Random isotopes in a harmonic dice lattice: the zero-point energy

Atoms of mass 1 on the infinite dice lattice (a triangular array of A sites, with a B site in every triangle joined to its corners) have one displacement x each. An A site (1/3 of all) has 6 neighbours, and a B site has 3 neighbours. A bond costs ½K(x_i − x_j)², with K = 1. Independently, with probability 1/2, each A atom has its mass multiplied by 2.
Bound the quantum ground-state energy per atom, e, with ħ = 1.

Bounds and ranges, including those in percent, are rounded outwards (lower ends down, upper ends up). Gaps and other percentages come from the printed bounds.

Let ξ = 1 or 1/2 be the factor on an A atom's inverse mass, so that ξ_k = ⟨ξᵏ⟩ = 3/4, 5/8, 9/16, 17/32. With D the force-constant matrix in mass-weighted coordinates, e = ½ tr √D per atom. This is 0.9480236 to 0.9480497 if every ξ = 1, and 0.8338893 to 0.8339117 if every ξ = 1/2. It is jointly concave in the ξ's and, as a trace norm, jointly convex in their square roots. By Jensen's inequality, the uniform crystal with ξ = 3/4 gives e ≤ 0.895571, and that with ξ = 0.7285 ≤ ⟨√ξ⟩² gives e ≥ 0.890669. With Φ the force constants, D has the spectrum of D′ = √Φ M⁻¹ √Φ, which is linear in the ξ's. Raising one ξ lowers D′^(−1/2), and with it the slope of e in any other, so e is also concave in the probability. Two pure domains thus give e ≥ 1/2 × 0.9480236 + 1/2 × 0.8338893 ≥ 0.890956.

At most μ₀ = 1 mode per atom can have ω > 0. The moments μ_k = tr Dᵏ per atom are sums over closed walks on the atoms. Staying has the weight 6/m on A and 3/m on B, and stepping along a bond −K/m. Using one A atom j times brings a factor ξ_j:
μ₁ = 2 + 2ξ₁ = 7/2
μ₂ = 6 + 4ξ₁ + 12ξ₂ = 33/2
μ₃ = 18 + 18ξ₁ + 36ξ₂ + 72ξ₃ = 189/2
μ₄ = 54 + 72ξ₁ + 168ξ₂ + 16ξ₁² + 288ξ₃ + 432ξ₄ = 1227/2

Now 2e sums ω over the modes, and μ_k sums ω²ᵏ. By Hölder's inequality, e ≤ ½√(μ₀μ₁) ≤ 0.9355 and e ≥ ½√(μ₁³/μ₂) ≥ 0.8059. Polynomials that are nonnegative for ω ≥ 0 and have no odd power beyond ω, summed over the modes, do better:
(ω − 1.5)²(ω − 2.5)²(ω² + 8ω + 19.75) = ω⁶ − 20.75ω⁴ + 238.1875ω² − 480ω + 277.734375 ≥ 0, so 960e ≤ 277.734375μ₀ + 238.1875μ₁ − 20.75μ₂ + μ₃, or e ≤ 0.8995.
ω(ω − 2)²(ω − 2.5)²(404ω³ + 3636ω² + 11821ω + 14580) = 404ω⁸ − 8682ω⁶ + 72845.25ω⁴ − 360575ω² + 364500ω ≥ 0, so 729000e ≥ 360575μ₁ − 72845.25μ₂ + 8682μ₃ − 404μ₄, or e ≥ 0.8678.

Such polynomials with n double roots need the moments up to μ_2n, and the best roots are Gauss nodes. The moments are exact, from an expansion in the fluctuations of ξ with the listed number of terms.
n | μ_2n/μ_(2n−1) | terms | e ≥ | e ≤ | gap/upper bound | seconds from n − 1 to n
2 | 6.49 | 56 | 0.8741 | 0.8994 | 2.8% | 0.003
3 | 7.29 | 191 | 0.8835 | 0.8938 | 1.2% | 0.004
4 | 7.60 | 523 | 0.8873 | 0.8923 | 0.56% | 0.006
5 | 7.76 | 1498 | 0.88898 | 0.89171 | 0.31% | 0.008
6 | 7.87 | 3735 | 0.88968 | 0.89140 | 0.19% | 0.02
8 | 8.01 | 24628 | 0.89040 | 0.89118 | 0.088% | 0.1
10 | 8.12 | 155248 | 0.89067 | 0.89110 | 0.048% | 0.7
12 | 8.20 | 955530 | 0.890808 | 0.891055 | 0.028% | 4
13 | 8.23 | 2468309 | 0.890843 | 0.891042 | 0.022% | 12
The moments haven't caught up with the lower bound from uniform crystals, and 0.890956 ≤ e ≤ 0.891042.

The random mixture lies at most 0.0097% above two pure domains. At other probabilities, with n = 12 or the domains for the lower bound:
probability | μ₁ | μ₂ | e ≥ | e ≤ | excess over domains
0.1 | 3.9 | 20.9 | 0.936610 (domains) | 0.936690 | at most 0.0086%
0.25 | 3.75 | 19.25 | 0.919490 (domains) | 0.919580 | at most 0.0098%
0.75 | 3.25 | 13.75 | 0.862422 (domains) | 0.862515 | at most 0.011%
0.9 | 3.1 | 12.1 | 0.845302 (domains) | 0.845386 | at most 0.0099%